Consistent marginals for the chain of ℤ₂ matter and link spins

Each cell n ∈ ℤ has two spins ½, with Pauli matrices (Xₙ, Yₙ, Zₙ) and (X′ₙ, Y′ₙ, Z′ₙ), and

H = Σₙ [−XₙZ′ₙXₙ₊₁ − 2 (Zₙ + X′ₙ + Z′ₙ)].

Bound the ground-state energy per cell, e, by requiring a cluster's density matrix to look translation invariant.

Gaps and percentages come from the printed, rounded numbers.

On the consecutive sites 1, 1′, 2, 2′ (written 1…2′), sharing each term equally among its copies gives

K = −X₁Z′₁X₂ − Z₁ − Z₂ − X′₁ − X′₂ − Z′₁ − Z′₂,

whose translates add up to H. The lowest of the 16 levels of K is −5.0198. The lowest is a root of λ⁴ − 30λ² + 121. So e ≥ −5.0198 (bounds are verified and rounded outwards). Averaged over translations, the true state has the same reduced density matrix (marginal) on sites 1, 1′ and on 2, 2′, and minimizing ⟨K⟩ under that condition raises the bound to −4.9872. To see what matters, each row below requires one more operator to have the same mean on all its copies in the cluster. Each was picked for its gain and simplicity, from up to 13 tried at that step.

operator | copies' means in the previous optimal density matrix | e ≥ | part of the full gain so far
X′ₙ | 0.647, 0.707 | −5.0173 | 8%
ZₙX′ₙ | 0.696, 0.627 | −4.9872 | 100%

The multipliers of these conditions add terms that cancel between translates. Rounded, they give the certificate

K′ = −X₁Z′₁X₂ − Z₁ − Z₂ − 1.9 X′₁ − 0.1 X′₂ − Z′₁ − Z′₂ + 0.9 Z₁X′₁ − 0.9 Z₂X′₂.

The lowest of the 16 levels of K′ is −4.98763. So e ≥ −4.9877. The last row's −4.9872 uses the multipliers before rounding, in a separate certificate.

On sites 1…3, equal shares give −4.9672, and equal marginals on 1, 1′, 2 and on 2, 2′, 3 give −4.9404.

operator | copies' means in the previous optimal density matrix | e ≥ | part of the full gain so far
Zₙ | 0.956, 0.917, 0.956 | −4.9409 | 98%

Rounded, the multipliers of these conditions give

K″ = −0.5 X₁Z′₁X₂ − 0.5 X₂Z′₂X₃ − 0.1 Z₁ − 1.8 Z₂ − 0.1 Z₃ − X′₁ − X′₂ − Z′₁ − Z′₂.

The lowest of the 32 levels of K″ is −4.94155. So e ≥ −4.9416. The last row's −4.9409 uses the multipliers before rounding, and the full −4.9404 uses all the conditions, in separate certificates.

Matrix-product states of bond dimension χ give e ≤ −4.9281 (χ = 2) and −4.9282 (χ = 4 to 32). The best product state found has −4.8284, so the correlation energy is about 0.0998. The table's three lower bounds impose no condition, equal means for the terms of H, and equal marginals. The gap from the third to −4.9282 is given relative to the correlation energy.

best cluster tried of each length | states | no condition | terms of H | marginals | gap | time
1, 1′, 2 | 8 | −5 | −5 | −5 | 72% | 0.01 s
1…2′ | 16 | −5.0198 | −5 | −4.9872 | 59% | 0.01 s
1…3 | 32 | −4.9672 | −4.9409 | −4.9404 | 12% | 0.02 s
1…3′ | 64 | −4.977 | −4.9409 | −4.939 | 11% | 0.04 s
1…4 | 128 | −4.955 | −4.9311 | −4.9309 | 2.7% | 0.3 s
1…4′ | 256 | −4.961 | −4.9311 | −4.9306 | 2.4% | 4 s

Hence −4.9306 ≤ e ≤ −4.9282. The lower bound comes from the marginals on sites 1…4′, by a separate certificate that is not printed. On sites 1…4′, operators outside H close 17% of the gap left at −4.9311.

uncertified mean | optimum on 4 spins | on 8 | trial state
XₙZ′ₙXₙ₊₁ | 0.312 | 0.210 | 0.201
Zₙ | 0.932 | 0.954 | 0.957
X′ₙ | 0.662 | 0.688 | 0.690
Z′ₙ | 0.743 | 0.719 | 0.717
ZₙX′ₙ | 0.646 | 0.677 | 0.680

The optimum has entropy under 0.01 bits on sites 1…2′ but 0.22 on 1, 1′, a drop that no translation-invariant state can have. On 1…4′ the drop is 0.17 bits.

With coefficient g on O = Zₙ + Z′ₙ, equal marginals within sites 1…4 and freshly optimized trial states with χ ≤ 16 give:

g | e ≥ | e ≤ | product state | gap | ⟨O⟩ at the optimum | in the trial state
−0.5 | −2.7461 | −2.7432 | −2.6091 | 2.2% | 1.159 | 1.155
−1 | −3.3850 | −3.3812 | −3.2361 | 2.6% | 1.386 | 1.386
−2 | −4.9309 | −4.9282 | −4.8284 | 2.7% | 1.672 | 1.674
−3 | −6.6811 | −6.6796 | −6.6056 | 2.0% | 1.811 | 1.812
−4 | −8.53114 | −8.53033 | −8.47214 | 1.4% | 1.881 | 1.882